The transverse-field Ising model on a 7-site fragment of the triangular lattice, at Γ = 1

With Pauli matrices on 7 sites, H = C − Γ Σ Xᵢ and C = Σ J ZᵢZⱼ over 9 bonds:
J = 2 on 4–6, 5–7
J = 1 on 1–2, 2–3
J = −1 on 1–4, 2–4, 2–5, 3–5, 4–5
Bound the lowest energy E₀.

Bounds are rounded outwards (lower ones down, upper ones up), and the values g(b) are rounded down before they are summed. Errors come from the printed bounds.

C is least, −7, in 10 configurations, such as {1…5} down, which frustrates 1–2, 2–3. So −7 − 7×1 = −14 ≤ E₀ ≤ −7. Give each site half of its bonds' energy, of size at most ½Σ|J|. Xᵢ anticommutes with that, so E₀ ≥ −4×√(1² + 1²) − √(1² + 2²) − 2×√(1² + 2.5²) ≥ −13.279. That ignores frustration. Sharing out only 0.5C, and bounding the rest by C's minimum, E₀ ≥ −0.5×7 − 4×√(1² + 0.5²) − √(1² + 1²) − 2×√(1² + 1.25²) ≥ −12.588.

No off-diagonal element is positive, so E₀ ≥ min Hψ/ψ over configurations, for any ψ > 0 (Barta). Take ψ = r^(C/2) with r = 0.694. If flipping site i raises C by 2bᵢ, then Hψ/ψ = Σ g(bᵢ) with g(b) = −b/2 − 0.694ᵇ, which is at least −2.661 at b = 5, −2.232 at 4, −1.835 at 3, −1.482 at 2, −1.194 at 1, −1 at 0, −0.941 at −1, −1.077 at −2, −1.492 at −3, −2.311 at −4, −3.712 at −5. The worst configuration at each value of C:
C | configurations | down spins of the worst | Hψ/ψ
−7 | 10 | {1…5} | 2g(5) + 2g(2) + 3g(0) ≥ −11.286
−5 | 8 | {3,5,6} | g(3) + 3g(2) + g(1) + 2g(0) ≥ −9.475
−3 | 24 | {3,6} | g(5) + 2g(2) + 2g(0) + g(−1) + g(−2) ≥ −9.643
−1 | 24 | {1,2,4} | g(3) + 2g(2) + 2g(0) + g(−2) + g(−3) ≥ −9.368
1 | 20 | {4,5} | 2g(2) + 2g(1) + 2g(−2) + g(−4) ≥ −9.817
3 | 24 | {1,2,3,4} | g(3) + g(2) + g(0) + 3g(−2) + g(−5) ≥ −11.26
5 | 8 | {1,2,3,6} | g(2) + g(1) + 3g(−2) + g(−3) + g(−4) ≥ −9.71
7 | 8 | {3,4,6} | 2g(0) + 3g(−2) + g(−3) + g(−5) ≥ −10.435
9 | 2 | {1,2,3} | 4g(−2) + 2g(−3) + g(−4) ≥ −9.603
So Barta's bound is E₀ ≥ −11.286.

The eigenvector certifies −10.26378 ≤ E₀ ≤ −10.26377. It has mean X ≈ 0.65, and weight ≈ 0.73 on the 10 minima of C. Optimized Barta and Rayleigh bounds, with sizes counted after symmetry, and errors from that upper end relative to the 3.26377 that it gains below −7:
  log ψ ∝ C (1 parameter): −11.283 (31%) and −10.060 (6.2%)
  a weight per bond (5 parameters): −10.828 (17%) and −10.143 (3.7%)
  + ZᵢZⱼ at distance 2 (10 parameters): −10.534 (8.3%) and −10.245 (0.58%)
  + all ZᵢZⱼ (12 parameters): −10.476 (6.5%) and −10.252 (0.36%)
  + any function of each bᵢ (17 parameters): −10.309 (1.4%) and −10.2599 (0.12%)
Minimizing ⟨H⟩ subject only to ⟨O†O⟩ ≥ 0 needs no enumeration. It gives −10.580 (9.7%; 40 moments) with O spanned by 1 and single Paulis, −10.578 (9.6%; 71 moments) with bond ZZ too and −10.2693 (0.17%; 297 moments, 0.1 s) with all bond strings.

The two simple lower bounds at other fields, each retuned, with wC shared out among the sites and the rest bounded by C's minimum:
Γ | w | anticommutation ≥ | r | Barta ≥ | E₀ ≤
0.25 | 0.1 | −8.41 | 0.51 | −7.90 | −7.59
3 | 1 | −24.07 | 0.853 | −23.08 | −22.20
10 | 1 | −71.02 | 0.9512 | −70.67 | −70.37